Local energies for hard-core bosons on a tree of eight sites

The bonds ⟨ij⟩ are 1–2, 2–3, 3–4, 3–5, 3–6, 3–7, 7–8. N bosons, at most one to a site, have H = Σ [V nᵢnⱼ − t(bᵢ†bⱼ + bⱼ†bᵢ)]. Enclose the lowest eigenvalue E₀ for
  (a) N = 2; t = 1; V = 8 on 1–2, 7–8, 1 on 2–3, 3–7 and −4 elsewhere
  (b) N = 2; t = 1; V = 1
  (c) N = 2; t = 1; V = −2

Bounds are rounded outwards (lower ones down, upper ones up). Percentages come from the rounded numbers as printed.

(a) No off-diagonal element is positive, so by Perron–Frobenius some ground state is nonnegative and has every symmetry. Up to the site permutations (4 5 6), (4 5) and (1 8)(2 7), the amplitudes (with their weights) are ψ₁ on 11000000 (2), ψ₂ on 10100000 (2), ψ₃ on 10010000 (6), ψ₄ on 10000010 (2), ψ₅ on 10000001 (1), ψ₆ on 01100000 (2), ψ₇ on 01010000 (6), ψ₈ on 01000010 (1), ψ₉ on 00110000 (3), ψ₁₀ on 00011000 (3). The weight w counts the configurations that share an amplitude. H is symmetric for the squared norm Σ wψ², and ⟨H⟩ = Σ wψ(Hψ)/Σ wψ². On the amplitudes, H acts as
  (Hψ)₁ = 8ψ₁ − ψ₂
  (Hψ)₂ = −ψ₁ − 3ψ₃ − ψ₄ − ψ₆
  (Hψ)₃ = −ψ₂ − ψ₇
  (Hψ)₄ = −ψ₂ − ψ₅ − ψ₈
  (Hψ)₅ = −2ψ₄
  (Hψ)₆ = −ψ₂ + ψ₆ − 3ψ₇ − ψ₈
  (Hψ)₇ = −ψ₃ − ψ₆ − ψ₉
  (Hψ)₈ = −2ψ₄ − 2ψ₆
  (Hψ)₉ = −2ψ₇ − 4ψ₉ − 2ψ₁₀
  (Hψ)₁₀ = −2ψ₉
The row sums are 7, −6, −2, −3, −2, −4, −3, −4, −8, −2, so E₀ ≥ −8 (Gershgorin).

For any positive ψ, the lowest level is a weighted average of the entry-by-entry ratios Hψ/ψ, as the overlap of ψ with that nonnegative ground state shows. So the least ratio is a lower bound (Barta), while ⟨H⟩ is an upper bound. ψ = (1, 2, 1, 1, 1, 2, 2, 2, 5, 2) gives Hψ = (6, −7, −4, −5, −2, −8, −8, −6, −28, −10), with ratios 6, −3.5, −4, −5, −2, −4, −4, −3, −5.6, −5. The least gives E₀ ≥ −28/5 = −5.6, and ⟨H⟩ = (12 − 28 − 24 − 10 − 2 − 32 − 96 − 12 − 420 − 60)/(2 + 8 + 6 + 2 + 1 + 8 + 24 + 4 + 75 + 12) = −336/71 ≤ −4.7323.

ψ = (1, 3, 2, 2, 1, 4, 5, 3, 20, 8) gives Hψ = (5, −13, −8, −7, −4, −17, −26, −12, −106, −40), with ratios of about 5, −4.33, −4, −3.5, −4, −4.25, −5.2, −4, −5.3, −5. The least gives E₀ ≥ −53/10 = −5.3, and ⟨H⟩ = (10 − 78 − 96 − 28 − 4 − 136 − 780 − 36 − 6360 − 960)/(2 + 18 + 24 + 8 + 1 + 32 + 150 + 9 + 1200 + 192) = −2117/409 ≤ −5.1760.

Hence −5.3 ≤ E₀ ≤ −5.1760, a gap of 11% of the trial energy's depth below the best unsymmetrized configuration (at −4). Numerically (uncertified) E₀ ≈ −5.2200, so the lower bound has 65% of the slack.

(b) Now
  (Hψ)₁ = ψ₁ − ψ₂
  (Hψ)₂ = −ψ₁ − 3ψ₃ − ψ₄ − ψ₆
  (Hψ)₃ = −ψ₂ − ψ₇
  (Hψ)₄ = −ψ₂ − ψ₅ − ψ₈
  (Hψ)₅ = −2ψ₄
  (Hψ)₆ = −ψ₂ + ψ₆ − 3ψ₇ − ψ₈
  (Hψ)₇ = −ψ₃ − ψ₆ − ψ₉
  (Hψ)₈ = −2ψ₄ − 2ψ₆
  (Hψ)₉ = −2ψ₇ + ψ₉ − 2ψ₁₀
  (Hψ)₁₀ = −2ψ₉
The row sums are 0, −6, −2, −3, −2, −4, −3, −4, −3, −2, so E₀ ≥ −6.

ψ = (1, 4, 2, 3, 2, 4, 3, 4, 3, 2) gives Hψ = (−3, −14, −7, −10, −6, −13, −9, −14, −7, −6), with ratios of about −3, −3.5, −3.5, −3.33, −3, −3.25, −3, −3.5, −2.33, −3. The least gives E₀ ≥ −7/2 = −3.5, and ⟨H⟩ = (−6 − 112 − 84 − 60 − 12 − 104 − 162 − 56 − 63 − 36)/(2 + 32 + 24 + 18 + 4 + 32 + 54 + 16 + 27 + 12) = −695/221 ≤ −3.1447.

ψ = (5, 20, 10, 15, 10, 16, 10, 19, 7, 5) gives Hψ = (−15, −66, −30, −49, −30, −53, −33, −62, −23, −14), with ratios of about −3, −3.3, −3, −3.27, −3, −3.31, −3.3, −3.26, −3.29, −2.8. The least gives E₀ ≥ −53/16 = −3.3125, and ⟨H⟩ = (−150 − 2640 − 1800 − 1470 − 300 − 1696 − 1980 − 1178 − 483 − 210)/(50 + 800 + 600 + 450 + 100 + 512 + 600 + 361 + 147 + 75) ≤ −3.2224.

Hence −3.3125 ≤ E₀ ≤ −3.2224, a gap of 2.8% of the trial energy's depth below the best unsymmetrized configuration (at 0). Numerically E₀ ≈ −3.2275, so the lower bound has 94% of the slack.

(c) Now
  (Hψ)₁ = −2ψ₁ − ψ₂
  (Hψ)₂ = −ψ₁ − 3ψ₃ − ψ₄ − ψ₆
  (Hψ)₃ = −ψ₂ − ψ₇
  (Hψ)₄ = −ψ₂ − ψ₅ − ψ₈
  (Hψ)₅ = −2ψ₄
  (Hψ)₆ = −ψ₂ − 2ψ₆ − 3ψ₇ − ψ₈
  (Hψ)₇ = −ψ₃ − ψ₆ − ψ₉
  (Hψ)₈ = −2ψ₄ − 2ψ₆
  (Hψ)₉ = −2ψ₇ − 2ψ₉ − 2ψ₁₀
  (Hψ)₁₀ = −2ψ₉
The row sums are −3, −6, −2, −3, −2, −7, −3, −4, −6, −2, so E₀ ≥ −7.

ψ = (2, 4, 2, 2, 1, 6, 3, 4, 4, 2) gives Hψ = (−8, −16, −7, −9, −4, −29, −12, −16, −18, −8), with ratios of about −4, −4, −3.5, −4.5, −4, −4.83, −4, −4, −4.5, −4. The least gives E₀ ≥ −29/6 ≥ −4.8334, and ⟨H⟩ = (−32 − 128 − 84 − 36 − 4 − 348 − 216 − 64 − 216 − 48)/(8 + 32 + 24 + 8 + 1 + 72 + 54 + 16 + 48 + 12) = −1176/275 ≤ −4.2763.

ψ = (4, 9, 4, 5, 3, 17, 7, 10, 10, 5) gives Hψ = (−17, −38, −16, −22, −10, −74, −31, −44, −44, −20), with ratios of about −4.25, −4.22, −4, −4.4, −3.33, −4.35, −4.43, −4.4, −4.4, −4. The least gives E₀ ≥ −31/7 ≥ −4.4286, and ⟨H⟩ = (−136 − 684 − 384 − 220 − 30 − 2516 − 1302 − 440 − 1320 − 300)/(32 + 162 + 96 + 50 + 9 + 578 + 294 + 100 + 300 + 75) = −1833/424 ≤ −4.3231.

Hence −4.4286 ≤ E₀ ≤ −4.3231, a gap of 4.5% of the trial energy's depth below the best unsymmetrized configuration (at −2). Numerically E₀ ≈ −4.3287, so the lower bound has 95% of the slack.